A particle in a wavy disc with the harmonics 2 and 5

A hard wall follows (0.6ρ cos t, ρ sin t), with ρ = 1 + 0.2 cos 2t + 0.05 cos 5t. Bound the lowest eigenvalue λ of the continuum −∇² inside.

Bounds, including those on the sums u and v, are rounded outwards (lower ones down, upper ones up). Percentages come from the printed bounds.

The area is 0.61275π, so Faber–Krahn gives λ ≥ 9.438. In polar coordinates, these two sums solve −∇²ψ = k²ψ exactly, for k = 3.03 and 3.18:

u = J₀(3.03r) + 0.02 J₁(3.03r) cos θ − 0.27 J₂(3.03r) cos 2θ + 0.21 J₃(3.03r) cos 3θ − 0.25 J₄(3.03r) cos 4θ + 1.8 J₅(3.03r) cos 5θ
v = J₀(3.18r) + 0.03 J₁(3.18r) cos θ − 0.11 J₂(3.18r) cos 2θ + 0.11 J₃(3.18r) cos 3θ − 0.5 J₄(3.18r) cos 4θ + 1.7 J₅(3.18r) cos 5θ

Along the part of the wall that symmetry doesn't repeat, with each term rounded to four decimals and left out if that gives zero:

t | r, θ | u on the wall | v on the wall
0° | 0.750, 0.0° | 0.0705 + 0.0109 − 0.1104 + 0.0368 − 0.0133 + 0.0228 = 0.0173 | 0.0103 + 0.0157 − 0.0471 + 0.0215 − 0.0315 + 0.0268 = −0.0043
15° | 0.753, 24.1° | 0.0657 + 0.0099 − 0.0740 + 0.0113 + 0.0015 − 0.0117 = 0.0027 | 0.0056 + 0.0143 − 0.0316 + 0.0066 + 0.0035 − 0.0138 = −0.0154
30° | 0.762, 43.9° | 0.0508 + 0.0078 − 0.0043 − 0.0254 + 0.0140 − 0.0189 = 0.0240 | −0.0095 + 0.0111 − 0.0018 − 0.0148 + 0.0331 − 0.0222 = −0.0041
45° | 0.795, 59.0° | −0.0028 + 0.0053 + 0.0550 − 0.0419 + 0.0091 + 0.0127 = 0.0374 | −0.0630 + 0.0076 + 0.0233 − 0.0244 + 0.0214 + 0.0149 = −0.0202
60° | 0.848, 70.9° | −0.0820 + 0.0031 + 0.0966 − 0.0406 − 0.0047 + 0.0394 = 0.0118 | −0.1406 + 0.0043 + 0.0406 − 0.0235 − 0.0111 + 0.0460 = −0.0843
75° | 0.856, 80.9° | −0.0940 + 0.0015 + 0.1175 − 0.0226 − 0.0168 + 0.0296 = 0.0152 | −0.1523 + 0.0021 + 0.0493 − 0.0131 − 0.0392 + 0.0345 = −0.1187
90° | 0.800, 90.0° | −0.0099 + 0.1174 − 0.0166 = 0.0909 | −0.0700 + 0.0497 − 0.0391 = −0.0594
105° | 0.762, 99.1° | 0.0514 − 0.0017 + 0.1065 + 0.0175 − 0.0113 − 0.0175 = 0.1449 | −0.0089 − 0.0025 + 0.0454 + 0.0102 − 0.0266 − 0.0206 = −0.0030
120° | 0.802, 109.1° | −0.0130 − 0.0034 + 0.0924 + 0.0360 − 0.0039 − 0.0308 = 0.0773 | −0.0730 − 0.0048 + 0.0391 + 0.0209 − 0.0092 − 0.0360 = −0.0630
135° | 0.854, 121.0° | −0.0906 − 0.0049 + 0.0581 + 0.0488 + 0.0115 − 0.0174 = 0.0055 | −0.1490 − 0.0067 + 0.0244 + 0.0282 + 0.0269 − 0.0203 = −0.0965
150° | 0.824, 136.1° | −0.0474 − 0.0072 − 0.0046 + 0.0302 + 0.0183 + 0.0270 = 0.0163 | −0.1070 − 0.0100 − 0.0020 + 0.0175 + 0.0430 + 0.0316 = −0.0269
165° | 0.736, 155.9° | 0.0930 − 0.0101 − 0.0723 − 0.0108 + 0.0014 + 0.0106 = 0.0118 | 0.0331 − 0.0146 − 0.0309 − 0.0063 + 0.0032 + 0.0125 = −0.0030
180° | 0.690, 180.0° | 0.1719 − 0.0114 − 0.1006 − 0.0302 − 0.0100 − 0.0156 = 0.0041 | 0.1136 − 0.0167 − 0.0433 − 0.0177 − 0.0236 − 0.0184 = −0.0061

A fine grid with a bound on the second derivative proves u ≥ 0.0024 and v ≤ −0.0023 on the whole wall. As v(0) = 1, a nodal domain of v lies inside, so λ ≤ 3.18² = 10.1124. If u were negative somewhere inside, that nodal domain would have the level 3.03², and so by Faber–Krahn an area of at least 0.6299π. The area 0.61275π is too small. So u is positive, and by Barta λ ≥ 3.03² = 9.1809, which falls short of the first bound. Linear programs for the coefficients, which must leave a margin for the gaps in the grid, give:

highest order | lower | upper | gap/upper | time
0 | 7.7 | 12.2 | 37% | 0.1 s
1 | 7.8 | 11.2 | 30% | 0.3 s
2 | 8.5 | 10.6 | 20% | 0.2 s
4 | 8.9 | 10.3 | 14% | 0.3 s
7 | 9.42 | 9.92 | 5.0% | 0.4 s
11 | 9.56 | 9.79 | 2.3% | 0.6 s
17 | 9.62 | 9.74 | 1.2% | 1.0 s

The best lower bound, 9.62, beats Faber–Krahn by 1.9%.